Energy bounds for the spin-½ XX chain with copper-mean bonds

An infinite chain has spins Sₙ of length ½ (ħ = 1). A bond of type A adds 0.5 (SˣₙSˣₙ₊₁ + SʸₙSʸₙ₊₁) to H, and one of type B adds SˣₙSˣₙ₊₁ + SʸₙSʸₙ₊₁. The letters are those of the infinite word that A → ABB, B → A generates. Bound the ground-state energy per site, e.

Bounds are rounded outwards (lower ones down, upper ones up). Gaps come from the printed bounds.

The word begins ABBAAABBABBABBAAABBAAABB. The letter counts transform by [[1, 1], [2, 0]], with leading eigenvalue 2, so A and B have frequencies 1/2 and 1/2. Counting longer words in the substituted ones gives theirs likewise. Share each term equally among the windows of three spins that hold it. H is the sum of the windows' operators, so e is at least the mean of their lowest levels.

bonds | frequency | operator | lowest level
AA | 1/4 | 0.25 (Sˣ₁Sˣ₂ + Sʸ₁Sʸ₂) + 0.25 (Sˣ₂Sˣ₃ + Sʸ₂Sʸ₃) | −√2/8 ≈ −0.1768
AB | 1/4 | 0.25 (Sˣ₁Sˣ₂ + Sʸ₁Sʸ₂) + 0.5 (Sˣ₂Sˣ₃ + Sʸ₂Sʸ₃) | −√5/8 ≈ −0.2795
BA | 1/4 | 0.5 (Sˣ₁Sˣ₂ + Sʸ₁Sʸ₂) + 0.25 (Sˣ₂Sˣ₃ + Sʸ₂Sʸ₃) | −√5/8 ≈ −0.2795
BB | 1/4 | 0.5 (Sˣ₁Sˣ₂ + Sʸ₁Sʸ₂) + 0.5 (Sˣ₂Sˣ₃ + Sʸ₂Sʸ₃) | −√2/4 ≈ −0.3536

So e ≥ −0.2724.

On four spins equal shares give −0.2824. Shares may depend on the word, if they still add up along the chain. These optimized and rounded ones do better:

bonds | frequency | operator | lowest level
AAA | 1/8 | 0.15 (Sˣ₁Sˣ₂ + Sʸ₁Sʸ₂) + 0.25 (Sˣ₂Sˣ₃ + Sʸ₂Sʸ₃) + 0.1 (Sˣ₃Sˣ₄ + Sʸ₃Sʸ₄) | −√2/8 ≈ −0.17678
AAB | 1/8 | 0.15 (Sˣ₁Sˣ₂ + Sʸ₁Sʸ₂) + 0.35 (Sˣ₂Sˣ₃ + Sʸ₂Sʸ₃) + 0.2 (Sˣ₃Sˣ₄ + Sʸ₃Sʸ₄) | −7√2/40 ≈ −0.24749
ABB | 1/4 | 0.05 (Sˣ₁Sˣ₂ + Sʸ₁Sʸ₂) + 0.45 (Sˣ₂Sˣ₃ + Sʸ₂Sʸ₃) + 0.35 (Sˣ₃Sˣ₄ + Sʸ₃Sʸ₄) | −√145/40 ≈ −0.30104
BAA | 1/8 | 0.2 (Sˣ₁Sˣ₂ + Sʸ₁Sʸ₂) + 0.3 (Sˣ₂Sˣ₃ + Sʸ₂Sʸ₃) + 0.1 (Sˣ₃Sˣ₄ + Sʸ₃Sʸ₄) | −3√2/20 ≈ −0.21213
BAB | 1/8 | 0.2 (Sˣ₁Sˣ₂ + Sʸ₁Sʸ₂) + 0.4 (Sˣ₂Sˣ₃ + Sʸ₂Sʸ₃) + 0.2 (Sˣ₃Sˣ₄ + Sʸ₃Sʸ₄) | −√2/5 ≈ −0.28284
BBA | 1/4 | 0.35 (Sˣ₁Sˣ₂ + Sʸ₁Sʸ₂) + 0.45 (Sˣ₂Sˣ₃ + Sʸ₂Sʸ₃) + 0.05 (Sˣ₃Sˣ₄ + Sʸ₃Sʸ₄) | −√145/40 ≈ −0.30104

So e ≥ −0.2655.

On five spins equal shares give −0.2613. These optimized and rounded ones do better:

bonds | frequency | operator | lowest level
AAAB | 1/8 | 0 | 0
AABB | 1/8 | 0.25 (Sˣ₁Sˣ₂ + Sʸ₁Sʸ₂) + 0.5 (Sˣ₂Sˣ₃ + Sʸ₂Sʸ₃) + 0.6 (Sˣ₃Sˣ₄ + Sʸ₃Sʸ₄) + 0.35 (Sˣ₄Sˣ₅ + Sʸ₄Sʸ₅) | −0.5675
ABBA | 1/4 | 0.05 (Sˣ₂Sˣ₃ + Sʸ₂Sʸ₃) + 0.05 (Sˣ₃Sˣ₄ + Sʸ₃Sʸ₄) | −√2/40 ≈ −0.0354
BAAA | 1/8 | 0 | 0
BABB | 1/8 | 0.15 (Sˣ₁Sˣ₂ + Sʸ₁Sʸ₂) + 0.25 (Sˣ₂Sˣ₃ + Sʸ₂Sʸ₃) + 0.45 (Sˣ₃Sˣ₄ + Sʸ₃Sʸ₄) + 0.35 (Sˣ₄Sˣ₅ + Sʸ₄Sʸ₅) | −0.4046
BBAA | 1/8 | 0.35 (Sˣ₁Sˣ₂ + Sʸ₁Sʸ₂) + 0.6 (Sˣ₂Sˣ₃ + Sʸ₂Sʸ₃) + 0.5 (Sˣ₃Sˣ₄ + Sʸ₃Sʸ₄) + 0.25 (Sˣ₄Sˣ₅ + Sʸ₄Sʸ₅) | −0.5675
BBAB | 1/8 | 0.35 (Sˣ₁Sˣ₂ + Sʸ₁Sʸ₂) + 0.45 (Sˣ₂Sˣ₃ + Sʸ₂Sʸ₃) + 0.25 (Sˣ₃Sˣ₄ + Sʸ₃Sʸ₄) + 0.15 (Sˣ₄Sˣ₅ + Sʸ₄Sʸ₅) | −0.4046

So e ≥ −0.2519.

From above, cut the chain into blocks in symmetrized ground states, so that cut bonds average to zero. For example, open blocks have ground energies −0.250 for A, −0.500 for B, −0.559 for AAA, −0.791 for AAB, −0.901 for ABB and −1.031 for BAB. Optimized cuts give e ≤ −0.187 for blocks of up to 2 spins, −0.221 for 4, −0.228 for 6, −0.233 for 8, −0.234 for 10, −0.235 for 12 and −0.236 for 14. With up to six, the main blocks are BBABB (38% of the spins), ABBAA (19%) and AABBA (14%). After 10 substitutions A and B become blocks of 1365 and 683 spins that tile the chain with the frequencies of A and B. On them, matrix-product states of bond dimension 16 have energies of at most −330.71 and −165.45, so the mean energy over the mean length gives e ≤ −0.2422.

In the optimized lower bounds below, each window may pass to the next any operator on their common spins, which can beat the shares printed above. A gap is the distance to −0.2422, as a fraction of |e| ≈ 0.2422.

spins | words | equal shares | gap | optimized | gap | time
3 | 4 | −0.2724 | 12% | −0.2724 | 12% | 0.08 s
4 | 6 | −0.2824 | 17% | −0.2652 | 9.5% | 0.2 s
5 | 7 | −0.2613 | 7.9% | −0.2515 | 3.8% | 0.4 s
6 | 8 | −0.2654 | 9.6% | −0.2515 | 3.8% | 0.8 s
7 | 10 | −0.257 | 6.1% | −0.2476 | 2.2% | 11 s

Hence −0.2476 ≤ e ≤ −0.2422. The lower bound comes from the optimized windows of seven spins in this table, by a separate certificate that is not printed.